A spin-4 Bose gas with collision energies 1, 0, 1, 0, 3: bounds for all particle numbers

N bosons of spin f = 4 share one spatial mode, so each has 9 states. With n_F the number of pairs of total spin F = 0, 2, 4, 6, 8,
H = n₀ + n₄ + 3 n₈.
Bound the ground-state energy E_N for every N, and the energy per pair e = lim 2E_N/N².

Bounds are rounded outwards (lower ones down, upper ones up). Gaps and percentages come from the printed numbers.

The energy per pair is linear in the fractions x_F of pairs with each F, and any condensate bounds it from above. In one Zeeman state the x_F are squared Clebsch–Gordan coefficients, and the energies are about 3 for |4⟩, 1.6 for |3⟩, 1.607 for |2⟩, 1.355 for |1⟩ and 1.415 for |0⟩. The lowest has x = (0, 50/231, 180/1001, 7/33, 56/143). Among all superpositions of two Zeeman states, the following have the two lowest interior minima. The state √p |3⟩ + √(1 − p) |−2⟩ has (8/5) p² + (1149/715) (1 − p)² + (268/715) p(1 − p), which is 10372/11583 ≤ 0.8955 at p = 203/405. The state √p |3⟩ + √(1 − p) |−1⟩ has (8/5) p² + (1356/1001) (1 − p)² + (116/143) p(1 − p), which is at most 0.9345 at p = 0.443. Varying all 9 amplitudes gives e ≤ 0.8600, with x ≈ (0.00125, 0.20052, 0.10362, 0.44292, 0.25169).

For k = 1, …, 8, the rank-k multipole's square, N + 2 Σ R_k(F) n_F with the 6j symbol R_k(F) = 9{4 4 F; 4 4 k}, isn't negative. So G_k = Σ R_k(F) x_F ≥ −1/(N − 1), which tends to 0. Minimizing over the x_F under such conditions bounds e from below. Start from e ≥ 0 at x₂ = 1, and each time impose the violated one that gains most. Bounds come from the unrounded minima.
1. G₃ = (−770 x₀ − 167 x₂ + 365 x₄ − 119 x₆ + 196 x₈)/770 is −0.217 there. Imposing G₃ ≥ 0 gives e ≥ 0.2458, at x₄ = 119/484 and x₆ = 365/484. In its place, G₁ (which was −0.85) would give no gain, G₄ (which was −0.15) would give no gain and G₆ (which was −0.51) would give no gain.
2. G₁ = (−20 x₀ − 17 x₂ − 10 x₄ + x₆ + 16 x₈)/20 is −0.0852 there. Imposing G₁ ≥ 0 gives e ≥ 0.4265, at x₄ = 28/143, x₆ = 8/11 and x₈ = 1/13. In its place, G₂ (which was −0.42) would give 0.2833.
3. G₂ = (1540 x₀ + 883 x₂ − 230 x₄ − 791 x₆ + 784 x₈)/1540 is −4/11 there. Imposing G₂ ≥ 0 gives e ≥ 0.8554, at x₂ ≈ 0.202, x₄ ≈ 0.103, x₆ ≈ 0.444 and x₈ ≈ 0.251.
All 8 now hold. As Σ x_F = 1,
x₀ + x₄ + 3 x₈ = 367/429 + (132/65) G₃ + (918/715) G₁ + (46/39) G₂ + (326/143) x₀,
so for every N, (367/429) N(N − 1) − (1928/429) N ≤ 2E_N ≤ 0.8600 N(N − 1).

Unrounded, the best condensate has G₁ ≈ 0, G₂ ≈ 0.0014, G₃ ≈ 0, G₄ ≈ 0.13, G₅ ≈ 0.25, G₆ ≈ 0.030, G₇ ≈ 0.11, G₈ ≈ 0.12. With its energy rounded up to 0.8600, the excess of 0.0046 over 0.8554 comes from the certificate's terms (multiplier times value in the unrounded state), led by (326/143)·0.00125 for x₀ (62%) and (46/39)·0.00138 for G₂ (35%). The other 3% is rounding.

Any q of the bosons have at least the q-particle ground energy, so that energy per pair also bounds e. It can be taken for the plain H, or after subtracting the best multiples of the G_k.
q | levels | e ≥, plain | e ≥, with G_k | gap | time
2 | 5 | 0.0000 | 0.8554 | 0.93% | <1 ms
3 | 13 | 0.1374 | 0.8554 | 0.93% | 70 ms
4 | 33 | 0.1960 | 0.8554 | 0.93% | 0.1 s
6 | 151 | 0.4122 | 0.8554 | 0.93% | 0.3 s
8 | 526 | 0.5435 | 0.8554 | 0.93% | 0.7 s
Gaps are shares of 61/45 − 0.8600, the gain over the mean pair energy. So 0.8554 ≤ e ≤ 0.8600. With the energy capped at that upper bound, the linear program proves that the optimal condensate has x₀ ≤ 0.002 and a spin per boson, √(20 G₁), of at most 0.27.

At finite N, the bounds on E_N are:
N | ≥ (same certificate) | ≥ (linear program at this N) | ≤ (diagonalization) | ≤ (condensate)
6 | −0.7 | 0.2 | 6.2 | 12.9
8 | 5.9 | 6.0 | 15.3 | 24.1
9 | 10.5 | 10.5 | 19.9 | 31.0
12 | 29.4 | 29.4 | 42.6 | 56.8
16 | 66.7 | 66.7 | 84.1 | 103.2